Ground-state bootstrap of a Fermi–Pasta–Ulam–Tsingou chain with fixed ends

On the whole of ℝ³, with ħ = 1, H = ½(p_x² + p_y² + p_z²) + V and
  V = 0.5[x² + (y − x)² + (z − y)² + z²] + [x⁴ + (y − x)⁴ + (z − y)⁴ + z⁴] + x².
Bound the ground energy E₀ on both sides.

Bounds, including derived ones, are rounded outwards (lower ones down, upper ones up). Widths, growth factors and percentages come from the printed numbers, and keep two significant digits.

Expanded, V = 2x⁴ − 4x³y + 6x²y² − 4xy³ + 2y⁴ − 4y³z + 6y²z² − 4yz³ + 2z⁴ + 2x² − xy + y² − yz + z². The ground state is invariant under (x, y, z) → (−x, −y, −z). The partial derivatives of V are
  V_x = 8x³ − 12x²y + 12xy² − 4y³ + 4x − y
  V_y = −4x³ + 12x²y − 12xy² + 8y³ − 12y²z + 12yz² − 4z³ − x + 2y − z
  V_z = −4y³ + 12y²z − 12yz² + 8z³ − y + 2z
Stationarity, ⟨[H, O]⟩ = 0, gives
  O = xp_x: ⟨p_x²⟩ = 8⟨x⁴⟩ − 12⟨x³y⟩ + 12⟨x²y²⟩ − 4⟨xy³⟩ + 4⟨x²⟩ − ⟨xy⟩
  O = yp_y: ⟨p_y²⟩ = −4⟨x³y⟩ + 12⟨x²y²⟩ − 12⟨xy³⟩ + 8⟨y⁴⟩ − 12⟨y³z⟩ + 12⟨y²z²⟩ − 4⟨yz³⟩ − ⟨xy⟩ + 2⟨y²⟩ − ⟨yz⟩
  O = zp_z: ⟨p_z²⟩ = −4⟨y³z⟩ + 12⟨y²z²⟩ − 12⟨yz³⟩ + 8⟨z⁴⟩ − ⟨yz⟩ + 2⟨z²⟩
  O = xp_y − yp_x: −4⟨x⁴⟩ + 4⟨x³y⟩ − 4⟨xy³⟩ − 12⟨xy²z⟩ + 12⟨xyz²⟩ − 4⟨xz³⟩ + 4⟨y⁴⟩ − ⟨x²⟩ − 2⟨xy⟩ − ⟨xz⟩ + ⟨y²⟩ = 0
  O = xp_z − zp_x: −8⟨x³z⟩ + 12⟨x²yz⟩ − 4⟨xy³⟩ − 12⟨xyz²⟩ + 8⟨xz³⟩ + 4⟨y³z⟩ − ⟨xy⟩ − 2⟨xz⟩ + ⟨yz⟩ = 0
So E₀ = ⟨ε⟩, with ε = 6x⁴ − 12x³y + 18x²y² − 12xy³ + 6y⁴ − 12y³z + 18y²z² − 12yz³ + 6z⁴ + 4x² − 2xy + 2y² − 2yz + 2z².

Every state has ⟨O†O⟩ ≥ 0, and the ground state also has ⟨O†[H, O]⟩ ≥ 0, as O cannot lower its energy. For O = ∂_x + W, with a polynomial W, these are ⟨P⟩ ≥ 0 and ⟨N⟩ ≥ 0, where
  P = xV_x + W² − W_x, N = ½V_xx − 2WV_x + 0.5|∇W|², and likewise in the other variables.

From below:
  O = ∂_x + 2.4x − 0.6y − 0.1z: P₁ = 8x⁴ − 12x³y + 12x²y² − 4xy³ + 9.76x² − 3.88xy − 0.48xz + 0.36y² + 0.12yz + 0.01z² − 2.4
  O = ∂_y − 0.6x + 2.1y − 0.6z: P₂ = −4x³y + 12x²y² − 12xy³ + 8y⁴ − 12y³z + 12y²z² − 4yz³ + 0.36x² − 3.52xy + 0.72xz + 6.41y² − 3.52yz + 0.36z² − 2.1
  O = ∂_z − 0.1x − 0.6y + 2.1z: P₃ = −4y³z + 12y²z² − 12yz³ + 8z⁴ + 0.01x² + 0.12xy − 0.42xz + 0.36y² − 3.52yz + 6.41z² − 2.1
  ε − 0.5P₁ − 0.5P₂ − 0.5P₃ = 2x⁴ − 4x³y + 6x²y² − 4xy³ + 2y⁴ − 4y³z + 6y²z² − 4yz³ + 2z⁴ − 1.065x² + 1.64xy + 0.09xz − 1.565y² + 1.46yz − 1.39z² + 3.3
This equals 2.85 + vᵀGv, where the positive pivots of G's Gaussian elimination show that it is a sum of squares:
  v = (z², yz, y², xz, xy, x², 1), G = [2, −2, 1.21, 0, −0.347, −0.117, −0.695; −2, 3.58, −2, 0.347, 0.24, 0.023, 0.73; 1.21, −2, 2, −0.24, −2, 0.919, −0.7825; 0, 0.347, −0.24, 0.234, −0.023, 0, 0.045; −0.347, 0.24, −2, −0.023, 4.162, −2, 0.82; −0.117, 0.023, 0.919, 0, −2, 2, −0.5325; −0.695, 0.73, −0.7825, 0.045, 0.82, −0.5325, 0.45], pivots ≈ 2.0, 1.6, 0.87, 0.15, 0.073, 0.88, 0.024
Hence E₀ ≥ 2.85.

From above:
  O = ∂_x + 3.7x − 0.1y − 0.1z: N₄ = −59.2x⁴ + 90.4x³y + 1.6x³z − 91.2x²y² − 2.4x²yz + 32xy³ + 2.4xy²z − 0.8y⁴ − 0.8y³z − 17.6x² − 3.8xy + 0.8xz + 5.8y² − 0.2yz + 8.855
  O = ∂_y − 0.1x + 3.6y − 0.1z: N₅ = −0.8x⁴ + 31.2x³y − 0.8x³z − 88.8x²y² + 2.4x²yz + 88xy³ − 4.8xy²z + 2.4xyz² − 0.8xz³ − 57.6y⁴ + 88y³z − 88.8y²z² + 31.2yz³ − 0.8z⁴ + 5.8x² − 4.4xy − 0.4xz − 2.4y² − 4.4yz + 5.8z² + 7.49
  O = ∂_z − 0.1x − 0.1y + 3.6z: N₆ = −0.8xy³ + 2.4xy²z − 2.4xyz² + 1.6xz³ − 0.8y⁴ + 31.2y³z − 88.8y²z² + 88yz³ − 57.6z⁴ − 0.2xy + 0.4xz + 5.8y² − 4.4yz − 2.4z² + 7.49
  −ε − 0.15N₄ − 0.16N₅ − 0.15N₆ = 3.008x⁴ − 6.552x³y − 0.112x³z + 9.888x²y² − 0.024x²yz − 6.76xy³ + 0.048xy²z − 0.024xyz² − 0.112xz³ + 3.456y⁴ − 6.64y³z + 9.528y²z² − 6.192yz³ + 2.768z⁴ − 2.288x² + 3.304xy − 0.116xz − 3.356y² + 3.394yz − 2.568z² − 3.65015
This equals −4.86 + vᵀGv:
  v = (z², yz, y², xz, xy, x², 1), G = [2.768, −3.096, 1.7, −0.056, −0.2, −0.18, −1.284; −3.096, 6.128, −3.32, 0.188, 0.2, −0.1, 1.697; 1.7, −3.32, 3.456, −0.176, −3.38, 1.6, −1.678; −0.056, 0.188, −0.176, 0.36, 0.088, −0.056, −0.058; −0.2, 0.2, −3.38, 0.088, 6.688, −3.276, 1.652; −0.18, −0.1, 1.6, −0.056, −3.276, 3.008, −1.144; −1.284, 1.697, −1.678, −0.058, 1.652, −1.144, 1.20985], pivots ≈ 2.8, 2.7, 1.7, 0.35, 0.21, 1.3, 0.042
Hence E₀ ≤ 4.86.

Give weight 1 to x, y and z and weight 2 to each momentum. Both conditions, for all O up to a total weight, and stationarity, for products of two such O, form a semidefinite program in the moments. Its least and greatest ⟨H⟩ bound E₀, and its duals are checked exactly. The width between the bounds is relative to the zero-point energy, E₀ − min V ≈ 3.47.

constraints | free moments | lower | upper | width | seconds
⟨V⟩ with position moments only | 21 | 0 | none | — | 0.03
weight 2, without ⟨O†[H, O]⟩ ≥ 0 | 18 | 2.89 | none | — | 0.03
weight 2 (13 operators) | 18 | 2.89 | 4.42 | 0.44 | 0.06
weight 3 (32 operators) | 52 | 3.4675 | 3.511 | 0.013 | 0.3
weight 4 (71 operators) | 109 | 3.470479 | 3.47085 | 1.1×10⁻⁴ | 4
weight 5 (140 operators) | 225 | 3.47049296 | 3.47049341 | 1.3×10⁻⁷ | 41

Trial states give E₀ ≤ 3.73 (Hartree product) and E₀ ≤ 3.47049301 (24 oscillator states a variable). The bootstrap's upper bound passes the first at weight 3.

With constraints left out at weight 4, each bound's distance from the opposite end of the best interval, [3.47049296, 3.47049301], grows by the factor in brackets:

restriction | lower | upper
momenta appear in no product | 3.4608 (×690) | 4.18 (×2000)
no product of two momenta | 3.47032 (×12) | 3.47094 (×1.3)
no O above weight 2 mixes variables | 3.29 (×13000) | 3.76 (×810)
no O above weight 2 mixes three variables | 3.470468 (×1.8) | 3.47096 (×1.3)
no O of weight 4 acts on y | 3.46960 (×64) | 3.488 (×49)

The same constraints bound other means. The further columns are uncertified.

mean of | certified at weight 4 | a loose optimum at weight 2, without ⟨O†[H, O]⟩ ≥ 0 | Hartree product state
x² | [0.18589, 0.18598] | 0.2233 | 0.16
y² | [0.22494, 0.22512] | 0.28 | 0.16
z² | [0.21311, 0.21329] | 0.27 | 0.18
xy | [0.06051, 0.06061] | 0.071 | 0 within 10⁻⁴
yz | [0.07180, 0.07196] | 0.091 | 0 within 10⁻⁴
xz | [0.02646, 0.02655] | 0.032 | 0 within 10⁻⁴
x⁴ | [0.09916, 0.09925] | 0.05142 | 0.075
p_x² | [1.48715, 1.48741] | 1.22 | 1.55

The loose optimum has ⟨x⁴⟩/⟨x²⟩² = 1.03, while the true ratio is in [2.866, 2.873]. The covariance of x and y is in [0.06051, 0.06061], so they are correlated. A Gaussian with variances 0.16, 0.16 and 0.18 gives E₀ ≤ 3.745, above the best upper bound by 7.9% of the zero-point energy.